A ground-state mean from energy bounds: the XY model in a field on a triangle

Each site has a spin ½ with Pauli matrices X, Y, Z, and a string is a product of these. Enclose ⟨O⟩ in any ground state, for
  (a) H = −X₁X₂ − X₁X₃ − X₂X₃ − 4Y₁Y₂ − 4Y₁Y₃ − 4Y₂Y₃ − X₁ − X₂ − X₃
    O = Y₁Y₂ + Y₁Y₃ + Y₂Y₃
  (b) H = X₁X₂ + X₁X₃ + X₂X₃ − 3Y₁Y₂ − 3Y₁Y₃ − 3Y₂Y₃ − 4Z₁ − 4Z₂ − 4Z₃
    O = Z₁ + Z₂ + Z₃
  (c) H = −3X₁X₂ − X₁X₃ − 4X₂X₃ − 3Y₁Y₂ − 3Y₁Y₃ − 2Y₂Y₃ − Z₁ − 2Z₂ − 2Z₃
    O = Y₁Y₂ + Y₁Y₃ + Y₂Y₃

Bounds are rounded outwards (lower ones down, upper ones up). Percentages come from the rounded numbers as printed.

(a) For an upper bound, take the state (unnormalized, with Z = 1 on ↑):
  |↑↑↑⟩ − 2|↑↑↓⟩ − 2|↑↓↑⟩ − 2|↑↓↓⟩ − 2|↓↑↑⟩ − 2|↓↑↓⟩ − 2|↓↓↑⟩ + |↓↓↓⟩ on sites 1, 2 and 3, with ⟨X₁⟩ = ⟨X₂⟩ = ⟨X₃⟩ = ⟨X₁X₂⟩ = ⟨X₁X₃⟩ = ⟨X₂X₃⟩ = 4/13, ⟨Y₁Y₂⟩ = ⟨Y₁Y₃⟩ = ⟨Y₂Y₃⟩ = 12/13
This gives ⟨H⟩ = −4/13 − 4/13 − 4/13 − 4·(12/13) − 4·(12/13) − 4·(12/13) − 4/13 − 4/13 − 4/13 = −168/13 ≤ −12.9230.

If K = H + λO has ⟨K⟩ ≥ L in every state, then in a ground state λ⟨O⟩ is at least L minus the trial energy.

For λ = 2, K = −X₁X₂ − X₁X₃ − X₂X₃ − 2Y₁Y₂ − 2Y₁Y₃ − 2Y₂Y₃ − X₁ − X₂ − X₃. On any set of mutually anticommuting strings P, Σ⟨P⟩² ≤ 1, because the operator Σ⟨P⟩P has the mean Σ⟨P⟩² and squares to that same number. These inequalities can be added with weights. The weighted sets
  1 × {Y₁Y₂, X₁}
  1 × {Y₁Y₂, X₂}
  1 × {X₁X₂, Y₁Y₃}
  1 × {X₂X₃, Y₁Y₃}
  1 × {X₁X₃, Y₂Y₃}
  1 × {Y₂Y₃, X₃}
add up to ⟨X₁X₂⟩² + ⟨X₁X₃⟩² + ⟨X₂X₃⟩² + 2⟨Y₁Y₂⟩² + 2⟨Y₁Y₃⟩² + 2⟨Y₂Y₃⟩² + ⟨X₁⟩² + ⟨X₂⟩² + ⟨X₃⟩² ≤ 6. By Cauchy–Schwarz, with each squared coupling divided by its coefficient in that sum,
  ⟨K⟩² ≤ 6·(1 + 1 + 1 + 4/2 + 4/2 + 4/2 + 1 + 1 + 1) = 72,
so ⟨O⟩ ≥ (−√72 + 12.923)/2 ≥ 2.218.

For λ = −4, K = −X₁X₂ − X₁X₃ − X₂X₃ − 8Y₁Y₂ − 8Y₁Y₃ − 8Y₂Y₃ − X₁ − X₂ − X₃. The weighted sets
  1 × {Y₁Y₂, X₁}
  1 × {Y₁Y₂, X₂}
  1 × {X₁X₂, Y₁Y₃}
  1 × {X₂X₃, Y₁Y₃}
  1 × {X₁X₃, Y₂Y₃}
  1 × {Y₂Y₃, X₃}
add up to ⟨X₁X₂⟩² + ⟨X₁X₃⟩² + ⟨X₂X₃⟩² + 2⟨Y₁Y₂⟩² + 2⟨Y₁Y₃⟩² + 2⟨Y₂Y₃⟩² + ⟨X₁⟩² + ⟨X₂⟩² + ⟨X₃⟩² ≤ 6. By Cauchy–Schwarz,
  ⟨K⟩² ≤ 6·(1 + 1 + 1 + 64/2 + 64/2 + 64/2 + 1 + 1 + 1) = 612,
so ⟨O⟩ ≤ (√612 − 12.923)/4 ≤ 2.954.

Hence 2.218 ≤ ⟨O⟩ ≤ 2.954, which is 12% of [−3, 3]. Numerically (uncertified) ⟨O⟩ ≈ 2.732.

(b) For an upper bound, take the state:
  4|↑↑↑⟩ − |↑↓↓⟩ − |↓↑↓⟩ − |↓↓↑⟩ on sites 1, 2 and 3, with ⟨Z₁⟩ = ⟨Z₂⟩ = ⟨Z₃⟩ = 15/19, ⟨X₁X₂⟩ = ⟨X₁X₃⟩ = ⟨X₂X₃⟩ = −6/19, ⟨Y₁Y₂⟩ = ⟨Y₁Y₃⟩ = ⟨Y₂Y₃⟩ = 10/19
This gives ⟨H⟩ = −6/19 − 6/19 − 6/19 − 3·(10/19) − 3·(10/19) − 3·(10/19) − 4·(15/19) − 4·(15/19) − 4·(15/19) = −288/19 ≤ −15.1578.

For λ = 1, K = X₁X₂ + X₁X₃ + X₂X₃ − 3Y₁Y₂ − 3Y₁Y₃ − 3Y₂Y₃ − 3Z₁ − 3Z₂ − 3Z₃. The weighted sets
  1 × {X₁X₃, Y₁Y₂, Z₁}
  1 × {X₂X₃, Y₁Y₃, Z₃}
  1 × {X₁X₂, Y₂Y₃, Z₂}
add up to ⟨X₁X₂⟩² + ⟨X₁X₃⟩² + ⟨X₂X₃⟩² + ⟨Y₁Y₂⟩² + ⟨Y₁Y₃⟩² + ⟨Y₂Y₃⟩² + ⟨Z₁⟩² + ⟨Z₂⟩² + ⟨Z₃⟩² ≤ 3. By Cauchy–Schwarz,
  ⟨K⟩² ≤ 3·(1 + 1 + 1 + 9 + 9 + 9 + 9 + 9 + 9) = 171,
so ⟨O⟩ ≥ (−√171 + 15.1578) ≥ 2.081.

For λ = −3/2, K = X₁X₂ + X₁X₃ + X₂X₃ − 3Y₁Y₂ − 3Y₁Y₃ − 3Y₂Y₃ − (11/2)Z₁ − (11/2)Z₂ − (11/2)Z₃. The weighted sets
  1 × {X₁X₃, Y₁Y₂, Z₁}
  1 × {X₂X₃, Y₁Y₃, Z₃}
  1 × {X₁X₂, Y₂Y₃, Z₂}
add up to ⟨X₁X₂⟩² + ⟨X₁X₃⟩² + ⟨X₂X₃⟩² + ⟨Y₁Y₂⟩² + ⟨Y₁Y₃⟩² + ⟨Y₂Y₃⟩² + ⟨Z₁⟩² + ⟨Z₂⟩² + ⟨Z₃⟩² ≤ 3. By Cauchy–Schwarz,
  ⟨K⟩² ≤ 3·(1 + 1 + 1 + 9 + 9 + 9 + (121/4)/1 + (121/4)/1 + (121/4)/1) = 1449/4,
so ⟨O⟩ ≤ (√(1449/4) − 15.1578)/(3/2) ≤ 2.584.

Hence 2.081 ≤ ⟨O⟩ ≤ 2.584, which is 8.4% of [−3, 3]. Numerically ⟨O⟩ ≈ 2.309.

(c) For an upper bound, take the state:
  5|↑↑↓⟩ + 6|↑↓↑⟩ + 6|↓↑↑⟩ on sites 1, 2 and 3, with ⟨Z₁⟩ = ⟨Z₂⟩ = 25/97, ⟨Z₃⟩ = 47/97, ⟨X₁X₂⟩ = ⟨Y₁Y₂⟩ = 72/97, ⟨X₁X₃⟩ = ⟨Y₁Y₃⟩ = ⟨X₂X₃⟩ = ⟨Y₂Y₃⟩ = 60/97
This gives ⟨H⟩ = −3·(72/97) − 60/97 − 4·(60/97) − 3·(72/97) − 3·(60/97) − 2·(60/97) − 25/97 − 2·(25/97) − 2·(47/97) = −1201/97 ≤ −12.3814.

For λ = 1/2, K = −3X₁X₂ − X₁X₃ − 4X₂X₃ − (5/2)Y₁Y₂ − (5/2)Y₁Y₃ − (3/2)Y₂Y₃ − Z₁ − 2Z₂ − 2Z₃. The weighted sets
  2 × {X₁X₃, Y₁Y₂, Z₁}
  3 × {X₂X₃, Y₁Y₂, Z₂}
  1 × {X₁X₂, Y₁Y₃, Z₁}
  5 × {X₂X₃, Y₁Y₃, Z₃}
  4 × {X₁X₂, Y₂Y₃, Z₂}
add up to 5⟨X₁X₂⟩² + 2⟨X₁X₃⟩² + 8⟨X₂X₃⟩² + 5⟨Y₁Y₂⟩² + 6⟨Y₁Y₃⟩² + 4⟨Y₂Y₃⟩² + 3⟨Z₁⟩² + 7⟨Z₂⟩² + 5⟨Z₃⟩² ≤ 15. By Cauchy–Schwarz,
  ⟨K⟩² ≤ 15·(9/5 + 1/2 + 16/8 + (25/4)/5 + (25/4)/6 + (9/4)/4 + 1/3 + 4/7 + 4/5) = 14883/112,
so ⟨O⟩ ≥ (−√(14883/112) + 12.3814)/(1/2) ≥ 1.707.

For λ = −1/2, K = −3X₁X₂ − X₁X₃ − 4X₂X₃ − (7/2)Y₁Y₂ − (7/2)Y₁Y₃ − (5/2)Y₂Y₃ − Z₁ − 2Z₂ − 2Z₃. The weighted sets
  2 × {X₁X₃, Y₁Y₂, Z₁}
  3 × {X₂X₃, Y₁Y₂, Z₂}
  1 × {X₁X₂, Y₁Y₃, Z₁}
  5 × {X₂X₃, Y₁Y₃, Z₃}
  4 × {X₁X₂, Y₂Y₃, Z₂}
add up to 5⟨X₁X₂⟩² + 2⟨X₁X₃⟩² + 8⟨X₂X₃⟩² + 5⟨Y₁Y₂⟩² + 6⟨Y₁Y₃⟩² + 4⟨Y₂Y₃⟩² + 3⟨Z₁⟩² + 7⟨Z₂⟩² + 5⟨Z₃⟩² ≤ 15. By Cauchy–Schwarz,
  ⟨K⟩² ≤ 15·(9/5 + 1/2 + 16/8 + (49/4)/5 + (49/4)/6 + (25/4)/4 + 1/3 + 4/7 + 4/5) = 20259/112,
so ⟨O⟩ ≤ (√(20259/112) − 12.3814)/(1/2) ≤ 2.136.

Hence 1.707 ≤ ⟨O⟩ ≤ 2.136, which is 7.2% of [−3, 3]. Numerically ⟨O⟩ ≈ 1.985.